The 2sσ level of PO²²⁺ at R = 0.5 bohr

An electron in ℝ³ has H = −½Δ − 15/r_A − 8/r_B in atomic units, with A and B fixed 0.5 apart. In ξ = (r_A+r_B)/0.5 and η = (r_B−r_A)/0.5, 2sσ has axial angular momentum m = 0, one node in ξ and no node in η. We enclose the 2sσ eigenvalue E.

Bounds are rounded outwards (lower ones down, upper ones up). Gaps and percentages come from the printed numbers, unless stated otherwise.

At R = 0 the level is the 2s state of charge 23, at −529/8. At large R, 2sσ becomes A's n = 2 parabolic state with n₁ = 1, n₂ = 0, at −225/8.

With E = −8p², 2r_Ar_B(H−E) splits into
X = −∂(ξ²−1)∂ + p²(ξ²−1) − 11.5ξ on ξ > 1 and Y = −∂(1−η²)∂ + p²(1−η²) − 3.5η on |η| < 1.
Let α be X's second eigenvalue, and β Y's lowest. Both grow with p, and they cancel at the p of 2sσ. So any p and λ with α ≥ λ ≥ −β prove E ≥ −8p², and the reverse inequalities prove the reverse.

For a lower bound take p = 2.23 and λ = −0.7, and put ν = 11.5/2p = 575/223 and x = 4.46(ξ−1). Expand in Laguerre functions, f = e^(−x/2) Σ cₖLₖ(x). X is the diagonal 8.92(k+1/2) − ν(ν−1) − 11.5, plus D†D with D = x d/dx + x/2 − 352/223. D†D is a sum of squares that link neighbouring k. Dropping the squares that reach k ≥ 3 can only lower X + 0.7. It leaves a diagonal tail ≥ 16.3 and this form, exact in the proof and rounded here:
−10.41c₀² − 1.490c₁² + 7.430c₂² + (1.578c₀ + c₁)² + (0.5785c₁ + 2c₂)².
Gaussian elimination, here and below on the exact form, gives the pivots −7.92 (c₀), 0.159 (c₁), 3.02 (c₂). Each negative one counts an eigenvalue under λ, and with one negative pivot, α ≥ −0.7.

On series Σ (2l+1)uₗPₗ(η) of Legendre polynomials, Y − 0.7 has the form Σ [(2l+1)(l²+l−4.2)uₗ² + 3.5(l+1)(uₗ−uₗ₊₁)² + 4.9729(l+1)(l+2)(uₗ−uₗ₊₂)²/(2l+3)]. Dropping the squares that reach l ≥ 6 leaves a tail ≥ 37.8 and this symmetric 6×6 band matrix:
l | diagonal | to l+1 | to l+2 | pivot
0 | 2.615 | −3.5 | −3.315 | 2.62
1 | 9.867 | −7 | −5.967 | 5.18
2 | 38.34 | −10.5 | −8.525 | 8.90
3 | 96.12 | −14 | −11.05 | 26.3
4 | 182.2 | −17.5 | – | 123
5 | 312.4 | – | – | 299
With no negative pivot, β ≥ 0.7 and E ≥ −8(2.23)² ≥ −39.79.

For an upper bound keep every square, but set the coefficients with k ≥ 3 or l ≥ 6 to zero, which can only raise α and β. At p = 2.22, λ = −0.74 and ν = 575/222, X + 0.74 gives
−10.44c₀² − 1.558c₁² + 7.322c₂² + (1.590c₀ + c₁)² + (0.5901c₁ + 2c₂)² + (−0.4099c₂)²,
with pivots −7.91 (c₀), 0.109 (c₁), −1.25 (c₂), so α < −0.74. Y − 0.74 gives Σ [(2l+1)(l²+l−4.24)uₗ² + 3.5(l+1)(uₗ−uₗ₊₁)² + 4.9284(l+1)(l+2)(uₗ−uₗ₊₂)²/(2l+3)], which is about −0.35 at (u₀, u₁, u₂, u₃, u₄, u₅) = (20, 11, 4, 1, 0, 0). So β < 0.74 and E < −39.42.

Keeping N Laguerre and L Legendre terms, and tuning p, gives these bounds on E. The spreads are the distances between the two bounds on α, and on β, at the true p.
N | L | α spread | β spread | lower | upper | gap/(−E) | time
0 | 0 | – | – | −64.8 | none | – | 6 ms
3 | 2 | 0.002 | 4 | −52.2 | −36.9 | 39% | 8 ms
3 | 4 | 0.002 | 0.3 | −40.35 | −39.47 | 2.2% | 6 ms
3 | 6 | 0.002 | 0.001 | −39.5349 | −39.5249 | 0.025% | 7 ms
4 | 8 | 4×10⁻⁵ | 2×10⁻⁶ | −39.52703 | −39.52687 | 0.00040% | 10 ms
5 | 8 | 2×10⁻⁶ | 2×10⁻⁶ | −39.526932 | −39.526919 | 3.3×10⁻⁵% | 8 ms
6 | 10 | 1×10⁻⁷ | 6×10⁻¹⁰ | −39.52692198 | −39.52692151 | 1.2×10⁻⁶% | 9 ms
The first row, with no squares, solves 6p + 5.75/p − 33.0625/p² = 15. With long cuts but one whole group of squares omitted, the bound is −48.4 without p²(1−η²) (22% too low), −44.2 without D†D (12% too low) and −43.9 without 3.5(1−η) (11% too low).

Uncertified, the eigenfunctions of X and Y for 2sσ have ⟨ξ⟩ = 1.663, ⟨ξ²⟩ = 3.096, ⟨η⟩ = 0.759 and ⟨η²⟩ = 0.635. So ⟨1/r_A⟩ = 4(1.663 + 0.759)/(3.096 − 0.635) = 3.94, ⟨1/r_B⟩ = 4(1.663 − 0.759)/(3.096 − 0.635) = 1.47. Their unrounded values give ⟨−½Δ⟩ = 31.3 and, by the virial theorem, dE/dR = 17.

Changing the number of η nodes from 0, cuts that reach a gap of 0.01% before rounding give:
level | ξ, η nodes | p | N | L | E
2sσ | 1, 0 | 2.2 | 4 | 7 | [−39.528, −39.526]
3pσ | 1, 1 | 1.8 | 4 | 6 | [−27.027, −27.025]
4dσ | 1, 2 | 1.6 | 4 | 7 | [−20.189, −20.188]
5fσ | 1, 3 | 1.2 | 5 | 7 | [−11.752, −11.750]
6gσ | 1, 4 | 0.97 | 6 | 8 | [−7.5838, −7.5836]